Ranking seven arrangements of LiHe₂⁵⁺ at R = 2 bohr

Two electrons (three for doublets and quartets) move in the continuum around fixed charges Z = 3, 2 and 2. In atomic units Ĥ is the sum of h = −∇²/2 − ΣZ/r for each electron and the Coulomb energies among the electrons and among the centres. With R = 2, the shapes are:
(a) He(1), Li and He(2) lie on a line in that order, with spacing R (D∞h)
(b) Li, He(1) and He(2) lie on a line in that order, with spacing R (C∞v)
(c) He(1) and He(2) are each a distance R from Li, at an angle of 90° (C2v, in the yz plane)
(d) Li and He(2) are each a distance R from He(1), at an angle of 90° (Cs)
(e) He(1) and He(2) are each a distance R from Li, at an angle of 120° (C2v, in the yz plane)
(f) Li and He(2) are each a distance R from He(1), at an angle of 120° (Cs)
(g) Li, He(1) and He(2) form an equilateral triangle of side R (C2v, in the yz plane)
How are their lowest singlets, triplets, doublets and quartets ordered?

Bounds are rounded outwards (lower ones down, upper ones up). Widths come from the printed bounds.

Each shape's own Coulomb energy, and certified bounds on its lowest one-electron levels, are:

shape | centres' energy | lower bounds on the levels of h
(a) | 2·6/2 + 4/4 = 7 | 1σg −6.505, 1σu −4.101, 2σg −4.006
(b) | 4/2 + 6/2 + 6/4 = 6.5 | 1σ −6.016, 2σ −4.498, 3σ −3.730
(c) | 2·6/2 + 4/2.828 ≈ 7.414 | 1a₁ −6.525, 2a₁ −4.318, 1b₂ −4.221
(d) | 4/2 + 6/2 + 6/2.8284 ≈ 7.121 | 1a′ −6.257, 2a′ −4.622, 3a′ −4.012
(e) | 2·6/2 + 4/3.464 ≈ 7.155 | 1a₁ −6.522, 1b₂ −4.182, 2a₁ −4.154
(f) | 4/2 + 6/2 + 6/3.464 ≈ 6.732 | 1a′ −6.100, 2a′ −4.533, 3a′ −3.837
(g) | 4/2 + 2·6/2 = 8 | 1a₁ −6.533, 2a₁ −4.745, 1b₂ −4.308

The electrons' repulsion is positive, so filling those levels gives a lower bound, called bare. Bazley's bound restores part of the repulsion, by the Cauchy–Schwarz inequality 1/r₁₂ ≥ (Q r₁₂ Q)⁻¹ on a set Q of orbital pairs. Correlated Gaussians give the upper bound. If that lies below Bazley's bound ρ on the next level of the same symmetry (or a later one, if several are treated together), their residual, weighted by the inverse kinetic energy, gives a third lower bound (Temple and Lehmann). The lowest singlet has no node and so is totally symmetric, while for other spins the lower bounds are taken over every symmetry and Gaussians are tried in the likeliest. The leading configurations' weights are uncertified. Energies below include the centres' own, unrounded. Each enclosure's width is divided by the difference between the table's highest and lowest upper bounds, and braces group chains of overlapping enclosures.

singlet | lowest found | bare | Bazley | best enclosure | width
(a) | ¹Σg⁺ (1σg)² 95% | −6.010 | −4.446 | [−4.3034945, −4.3034501] | 0.0050%
(b) | ¹Σ⁺ (1σ)² 83% | −5.532 | −4.024 | [−3.886253, −3.886112] | 0.016%
(c) | ¹A₁ (1a₁)² 94% | −5.636 | −4.085 | [−3.9404007, −3.9403798] | 0.0024%
(d) | ¹A′ (1a′)² 87% | −5.393 | −3.859 | [−3.678899, −3.678689] | 0.024%
(e) | ¹A₁ (1a₁)² 95% | −5.890 | −4.328 | [−4.1698446, −4.1698299] | 0.0017%
(f) | ¹A′ (1a′)² 85% | −5.468 | −3.947 | [−3.807613, −3.807403] | 0.024%
(g) | ¹A₁ (1a₁)² 89% | −5.066 | −3.562 | [−3.4185691, −3.4185302] | 0.0044%

So (a) < (e) < (c) < (b) < (f) < (d) < (g), with (a) the lowest of these by at least 0.1336055. Of 21 comparisons with the upper bounds, the bare bounds settle 0, Bazley's 16 and the best 21. Without the centres' energy the order is (g) < (c) < (e) < (a) < (d) < (f) < (b).

triplet | lowest found | bare | Bazley | best enclosure | width
(a) | ³Σu⁺ 1σg 1σu 99% | −3.606 | −3.065 | [−3.0551877, −3.0551719] | 0.0020%
(b) | ³Σ⁺ 1σ 2σ 98% | −4.014 | −3.531 | [−3.523368, −3.523221] | 0.018%
(c) | ³A₁ 1a₁ 2a₁ 99% | −3.429 | −2.884 | [−2.8642070, −2.8641707] | 0.0045%
(d) | ³A′ 1a′ 2a′ 97% | −3.758 | −3.254 | [−3.184906, −3.184501] | 0.050%
(e) | ³B₂ 1a₁ 1b₂ 99% | −3.550 | −3.016 | [−2.992, −2.9592904] | 4.0%
(f) | ³A′ 1a′ 2a′ 98% | −3.901 | −3.411 | [−3.397279, −3.397011] | 0.033%
(g) | ³A₁ 1a₁ 2a₁ over 99% | −3.278 | −2.729 | [−2.7144973, −2.7144670] | 0.0037%

So (b) < (f) < (d) < (a) < (e) < (c) < (g), with (b) the lowest of these by at least 0.125942. Of 21 comparisons with the upper bounds, the bare bounds settle 3, Bazley's 21 and the best 21. Without the centres' energy the order is (g) < (d) < (c) < {(e), (f)} < (a) < (b).

doublet | lowest found | bare | Bazley | best enclosure | width
(a) | ²Σu⁺ | −10.111 | −7.486 | [−7.411, −7.3335] | 20%
(b) | ²Σ⁺ | −10.030 | −7.553 | [−7.4293, −7.3799] | 13%
(c) | ²A₁ | −9.954 | −7.298 | [−7.257, −7.1263] | 34%
(e) | ²B₂ | −10.072 | −7.458 | [−7.415, −7.25209] | 42%
(g) | ²A₁ | −9.811 | −7.172 | [−7.0246, −6.9899] | 8.9%

No doublet was sought for (d) or (f). For the others {(b), (e), (a), (c)} < (g). Within braces, (b) and (a) lie below (c). Of 10 comparisons with the upper bounds, the bare bounds settle 0, Bazley's 5 and the best 6. Without the centres' energy the order is (g) < {(c), (e), (a)} < (b). Within braces, (c) lies below (a).

quartet | lowest found | bare | Bazley | best enclosure | width
(a) | ⁴Σu⁺ | −7.612 | −6.277 | [−6.26225, −6.25918] | 0.63%
(b) | ⁴Σ⁺ | −7.744 | −6.482 | [−6.46242, −6.45900] | 0.70%
(c) | ⁴B₂ | −7.650 | −6.193 | [−6.16628, −6.16063] | 1.2%
(e) | ⁴B₂ | −7.704 | −6.327 | [−6.22485, −6.22378] | 0.22%
(g) | ⁴B₂ | −7.586 | −6.007 | [−5.98001, −5.97299] | 1.4%

No quartet was sought for (d) or (f). For the others (b) < (a) < (e) < (c) < (g), with (b) the lowest of these by at least 0.19675. Of 10 comparisons with the upper bounds, the bare bounds settle 0, Bazley's 9 and the best 10. Without the centres' energy the order is (g) < (c) < (e) < (a) < (b).